Two-orbital bosons with pair exchange on the rock-salt lattice at filling 1

Each site of the infinite rock-salt lattice (simple cubic, with A and B sites alternating) holds any number of bosons a and b, with n = n_a + n_b. An A site (1/2 of all) has 6 neighbours, and a B site has 6 neighbours.
H = −Σ_⟨ij⟩ K_ij + Σ u_i, with K_ij = a_i†a_j + b_i†b_j + h.c. and u = 15n(n − 1) − 5(a†² + b†²)(a² + b²), to which B sites add 4n.
Bound e, the lowest energy per site at mean density ⟨n⟩ = 1.

Bounds and percentage ranges are rounded outwards (lower ends down, upper ends up). Gaps and other percentages come from the printed numbers.

Anderson's bound writes H as a sum of overlapping cluster Hamiltonians h, each at least its lowest level. A chemical potential handles the density: replacing u by v = u − 0.1n shifts e by −0.1. Each h conserves N = Σ n, so small N can be diagonalized (levels at or near the minimum are rounded down, to certified floors). For the tail of large N, h is bounded by a sum of one-site floors, since ±K_ij ≤ n_i + n_j, and (a†² + b†²)(a² + b²) ≤ n² gives u ≥ −15n + 10n² before the shift on B.
A bond, from A to B, has h = −K₁₂ + (1/6)v₁ + (1/6)v₂. For N = 0…3 the lowest levels are 0, −0.737, −0.746, 0.822. For whole n the floor is (5/3)n² − (211/60)n ≥ 3n − 191/30 on A and (5/3)n² − 2.85n ≥ 3n − 151/30 on B, so h ≥ 3N − 11.4, which is at least 0.6 from N = 4 on. So e ≥ 0.1 + 3 × (−0.746) ≥ −2.138.

Trial states bound e from above. The best Gutzwiller product of one-site states that was found has probabilities P(0), P(1), … ≈ 0.109, 0.653, 0.231, 0.007, <0.001, … with a condensate amplitude of 0.81 on A, and 0.252, 0.634, 0.111, 0.003, <0.001, … with a condensate amplitude of 0.77 on B. From its unrounded amplitudes, on-site energy 4.02101 and hopping −3.774 give e ≤ 0.248. Products of clusters of 2 sites, holding 1/6 of the bonds, give 0.223. Those of 3 sites, holding 2/9 of the bonds, give 0.214.

In the table, a cluster's bonds first have equal weights within a class, each with its share of its ends. Then each u, n and bond gets its own weight. The chemical potential is optimized for every entry. Sectors up to the listed N are certified one by one, on symmetric states, which hold the lowest level by Perron–Frobenius. Gaps from the reweighted bounds to 0.214 are relative to T = 3.79, the size of the hopping energy in the cluster product.
clusters | sites | N ≤ | states in the largest sector | e ≥ (equal) | e ≥ (reweighted) | gap | seconds
bonds | 2 | 18 | 1330 | −2.138 | −2.138 | 62% | 0.5
pairs of adjacent bonds | 3, 3 | 7 | 416 | −1.080 | −1.020 | 33% | 0.6
4-rings | 4 | 8 | 1859 | −0.889 | −0.889 | 29% | 0.3

At the optimum the 4-site cluster has N = 4. Thus −0.889 ≤ e ≤ 0.214, and the Gutzwiller bound is too high by 0.89% to 30% of T.

With the hopping scaled by s, using reweighted 4-rings:
s | e ≥ | Gutzwiller e ≤
1/4 | 1.781 | 2.000
1/2 | 1.140 | 1.788
3/4 | 0.205 | 1.120
5/4 | −2.076 | −0.751
3/2 | −3.324 | −1.838
2 | −5.939 | −4.198
As e is concave in s, the true hopping energy at s = 1 is at least (−5.939 − 0.214)/1 = −6.153 and at most (0.214 − 1.781)/0.75 < −2.089.